A Delsarte–Yudin test of the axes through a Reed–Solomon code of length 8 and dimension 2 over GF(7) as a ground state of 1/r² on ℝP⁴⁷

N = 49 undirected axes in ℝ⁴⁸ act as classical particles. Two at an angle θ have the distance r = sin θ. The energy E sums 1/r² over all 1176 pairs, and E₀ is its minimum. The candidate is the axes through the values of all polynomials of degree below 2 over GF(7) at 7 fixed points, followed by the coefficient of degree 1, with each symbol replaced by a vertex of a regular simplex in ℝ⁶ centred at 0 and the whole vector normalized.

Bounds are rounded outwards (lower ones down, upper ones up).

Words that differ in w places have the inner product 1 − (7/48)w. Any 2 symbols determine a word, so inclusion–exclusion counts its partners as 48 at w = 7. For axes these inner products are squared.

With t = cos²θ, a pair has f(t) = 1/(1 − t). The zonal polynomials of ℝP⁴⁷ are P₁ = (48t − 1)/47, P₂ = (2600t² − 300t + 3)/2303, P₃ = (52416t³ − 14040t² + 780t − 5)/39151, … Decimals are calculated from unrounded values, and then rounded.
t | partners n | f | P₁ | P₂ | P₃
1/2304 | 48 | 2304/2303 | −1/48 | 827/663552 | −0.00011913
So E/N = ½ Σ n f = 55296/2303. The candidate's structure factors S_k = 1 + Σ n P_k are S₁ = 0, S₂ = 14651/13824, S₃ = 0.99428, so it's a 1-design. Any configuration's S_k are sums of squares, and for h = Σ c_k P_k,
2E/N = 49c₀ − h(1) + Σ n (f − h) + Σ_(k≥1) c_k S_k.
A bound needs h ≤ f and c₁, c₂, … ≥ 0.

Equality needs h to touch f at the candidate's value of t, tangentially. That takes degree 1, which the design's strength covers. At t = 1/2304, f = 2304/2303 and f′ = 1.00086862, so the tangent is h = 115200/112847 + (110592/112847) P₁. The slack f − h = (5308416/5303809)(t − 1/2304)²/(1 − t) is nonnegative on [0, 1).

Hence E₀/N ≥ (49c₀ − h(1))/2 = (49 × 115200/112847 − 4608/2303)/2. Both slack sums vanish exactly on the candidate, so it is a ground state, and 24.010421 ≤ E₀/N ≤ 24.010422. Newton's products have no negative coefficient on P₁, P₂, …, so the proof works for every f with nonnegative derivatives: the candidate is universally optimal in Cohn and Kumar's sense.